Delsarte–Yudin bounds for 79 particles on the sphere S³ with the Gaussian core exp(−8r²)

N = 79 classical particles lie on the unit sphere in ℝ⁴, and r is the chord between two. The energy E sums exp(−8r²) over all 3081 pairs, and E₀ is its minimum.

Bounds are rounded outwards (lower ones down, upper ones up). Gaps come from the printed bounds, and shares of the gap are rounded so that they add up.

With t = x·y = 1 − r²/2, a pair has f(t) = exp(16t − 16). The zonal polynomials of S³ are P₁ = t, P₂ = (4t² − 1)/3, P₃ = 2t³ − t, P₄ = (16t⁴ − 12t² + 1)/5, P₅ = (16t⁵ − 16t³ + 3t)/3, P₆ = (64t⁶ − 80t⁴ + 24t² − 1)/7, P₇ = 16t⁷ − 24t⁵ + 10t³ − t, … By the addition theorem, each structure factor S_k = 1 + (2/79) Σ_pairs P_k(t) is a sum of squares. For h = Σ c_k P_k,
E = 3120.5 c₀ − 39.5 h(1) + Σ_pairs (f − h) + 39.5 Σ_(k≥1) c_k S_k,
so E₀ ≥ 3120.5 c₀ − 39.5 h(1) if h ≤ f and c₁, c₂, … ≥ 0.

Where should h touch f? The uniform moments are ⟨t^j⟩ = 0, 1/4, 0, 1/8, 0, 5/64, 0, 7/128, 0, … If S₁ to S_m vanished, a particle's 78 partners would have Σ t^j = 79⟨t^j⟩ − 1 = −1, 75/4, −1, 71/8, −1, 331/64, −1, 425/128, −1, … up to j = m. Rule m, the Gauss or Radau quadrature for these sums, puts w partners at each root t of a polynomial. As f's derivatives are nonnegative, its Hermite interpolant there is an h ≤ f. Each has c_k ≥ 0, and proves E₀ ≥ 39.5 Σ w f. The last column is the rule's own 1 + Σ w P_(m+1)(t), which no real configuration can make negative. All entries are calculated from the unrounded t and w.
m | polynomial | t (w) | f(t) | lower bound | S_(m+1)
1 | 78t + 1 | −0.013 (78) | 9.166×10⁻⁸ | 0.0002 | −25
2 | (t + 1)(308t − 71) | −1 (15.42), 0.231 (62.58) | 1.266×10⁻¹⁴, 4.499×10⁻⁶ | 0.01 | −27
3 | 296t² + 12t − 71 | −0.510 (38.41), 0.470 (39.59) | 3.194×10⁻¹¹, 0.0002073 | 0.32 | −14
4 | (t + 1)(426t² − 118t − 71) | −1 (5.43), −0.293 (42.81), 0.570 (29.76) | 1.266×10⁻¹⁴, 1.042×10⁻⁹, 0.001022 | 1.20 | −15
5 | 130t³ + 12t² − 61t − 2 | −0.717 (18.83), −0.033 (38.26), 0.657 (20.91) | 1.174×10⁻¹², 6.674×10⁻⁸, 0.004152 | 3.43 | −8.5
6 | (t + 1)(944t³ − 234t² − 354t + 39) | −1 (2.47), −0.558 (24.82), 0.106 (33.98), 0.700 (16.73) | 1.266×10⁻¹⁴, 1.503×10⁻¹¹, 6.128×10⁻⁷, 0.008168 | 5.39 | −8.2
7 | 784t⁴ + 160t³ − 528t² − 60t + 39 | −0.821 (9.95), −0.351 (26.53), 0.236 (28.05), 0.732 (13.47) | 2.221×10⁻¹³, 4.098×10⁻¹⁰, 4.901×10⁻⁶, 0.01373 | 7.30 | −4.3
8 | (t + 1)(1040t⁴ − 96t³ − 624t² + 36t + 39) | −1 (1.23), −0.713 (14.03), −0.237 (25.95), 0.298 (24.65), 0.745 (12.14) | 1.266×10⁻¹⁴, 1.241×10⁻¹², 2.541×10⁻⁹, 1.322×10⁻⁵, 0.01684 | 8.091 | −2.2
9 | 128t⁵ + 80t⁴ − 96t³ − 48t² + 12t + 3 | −0.904 (4.16), −0.616 (14.91), −0.175 (24.2), 0.322 (22.98), 0.748 (11.74) | 5.889×10⁻¹⁴, 5.898×10⁻¹², 6.852×10⁻⁹, 1.930×10⁻⁵, 0.01784 | 8.294 | 3.6
At m = 10, the rule has a root outside (−1, 1). Rule 9 has S₁₁ = 7.4, S₁₂ = −2.5, S₁₃ = −2.8, S₁₄ = 2.3, S₁₅ = 0.37.

For an explicit h of degree 7, round the nodes to −0.8, −0.8, −0.35, −0.35, 0.25, 0.25, 0.75, 0.75 (doubled where h is tangent). Calculated unrounded and shown to 5 decimals (or to one digit where that would give 0), f's divided differences are
order 0: 3×10⁻¹³, 3×10⁻¹³, 4×10⁻¹⁰, 4×10⁻¹⁰, 0.00001, 0.00001, 0.01832, 0.01832
order 1: 5×10⁻¹², 9×10⁻¹⁰, 7×10⁻⁹, 0.00001, 0.0001, 0.03662, 0.29305
order 2: 2×10⁻⁹, 1×10⁻⁸, 0.00002, 0.00015, 0.07304, 0.51286
order 3: 2×10⁻⁸, 0.00002, 0.00022, 0.06627, 0.87964
order 4: 0.00002, 0.00019, 0.06005, 0.73943
order 5: 0.00017, 0.03862, 0.61762
order 6: 0.02481, 0.37355
order 7: 0.225
h = 3×10⁻¹³ + (5×10⁻¹²)(t + 0.8) + (2×10⁻⁹)(t + 0.8)² + (2×10⁻⁸)(t + 0.8)²(t + 0.35) + 0.00002(t + 0.8)²(t + 0.35)² + 0.00017(t + 0.8)²(t + 0.35)²(t − 0.25) + 0.02481(t + 0.8)²(t + 0.35)²(t − 0.25)² + 0.225(t + 0.8)²(t + 0.35)²(t − 0.25)²(t − 0.75)
= −0.00071 + 0.00095t + 0.01842t² − 0.00599t³ − 0.14861t⁴ − 0.08005t⁵ + 0.26105t⁶ + 0.225t⁷
= 0.00572 + 0.02215 P₁ + 0.04035 P₂ + 0.05541 P₃ + 0.05553 P₄ + 0.04827 P₅ + 0.02855 P₆ + 0.01406 P₇.
Here f − h = (t + 0.8)²(t + 0.35)²(t − 0.25)²(t − 0.75)² f⁽⁸⁾(ξ)/40320 ≥ 0, h(1) = 0.27 and E₀ ≥ 7.1.

Rule 9 violates S₁₂ ≥ 0. Linear programs go further, with h ≤ f proved in interval arithmetic.
degree | k > 9 held at S_k ≈ 0 | nearest shells t (w) with w ≥ 0.01, uncertified | lower bound | next S_k ≤ −0.002 (k ≤ 28) | seconds
12 | 12 | −0.164 (23.56), 0.324 (22.75), 0.749 (11.71) | 8.308 | S₁₃ = −4.8 | 0.05
13 | 12, 13 | −0.084 (16.99), 0.335 (21.52), 0.75 (11.59) | 8.353 | S₁₄ = −3.1 | 0.04
14 | 12, 13, 14 | 0.027 (11.7), 0.35 (19.66), 0.75 (11.48) | 8.389 | S₁₅ = −2.6 | 0.05
15 | 12, 13, 14, 15 | 0.124 (11.05), 0.367 (16.93), 0.751 (11.39) | 8.416 | S₁₆ = −0.62 | 0.06
28 | 12, 13, 14, 15, 16, 19, 23, 24 | 0.147 (11.16), 0.372 (16.09), 0.751 (11.37) | 8.420 | – | 0.08

The best of 1000 numerical descents has, numerically, 14 kinds of site, with t from −1 to 0.838. Its verified energy gives 8.420 ≤ E₀ ≤ 8.712. Relative to the upper bound, the gap is 100% at degree 1, 100% at 2, 96% at 3, 86% at 4, 61% at 5, 38% at 6, 16% at 7, 7.1% at 8, 4.8% at 9, 4.6% at 12, 4.1% at 13, 3.7% at 14, 3.4% at 15 and 3.4% at 28.

Of the remaining gap of 0.292, Σ (f − h) supplies 50.7% (all shares are uncertified, and from unrounded values). Here the trial's pairs are assigned to the relaxed optimum's nearest shell in t, for the first 7 of 9:
r | partners, relaxed | partners, trial | share of gap
0.705 | 11.4 | 11.82 | 42.2%
1.120 | 16.1 | 15.39 | 7.6%
1.306 | 11.2 | 11.52 | 0.3%
1.556 | 19.0 | 14.71 | 0.1%
1.663 | 2.73 | 10.68 | under 0.1%
1.744 | 5.91 | 1.87 | under 0.1%
1.855 | 8.72 | 10.28 | under 0.1%
The S_k supply 49.3%, with 14.5% from those that the next table leaves out. Forbidding P_k at degree 28 adds the last column to the relative gap. A 0 means zero within the solvers' tolerance.
k | c_k | relaxed S_k | trial S_k | share of gap | loss
1 | 0.0264 | 0 | 3.8×10⁻⁵ | under 0.1% | 97%
2 | 0.0488 | 0 | 0.00017 | 0.1% | 97%
7 | 0.0275 | 0 | 0.0039 | 1.5% | 31%
8 | 0.0125 | 0 | 0.040 | 6.8% | 9.0%
9 | 0.00341 | 0 | 0.084 | 3.9% | 1.4%
10 | 0 | 5.4 | 6.4 | 0% | 0
11 | 0 | 2.7 | 0.18 | 0% | 0
12 | 0.000997 | 0 | 1.2 | 16.3% | 0.71%
14 | 0.00125 | 0 | 0.36 | 6.2% | 0.73%

No slack term can exceed the gap, so a ground state has every r ≥ 0.27 (by interval bounds on the last f − h; the trial's least is 0.568) and S₁ ≤ 0.292/(39.5c₁) ≤ 0.29, or |Σx| ≤ 4.8.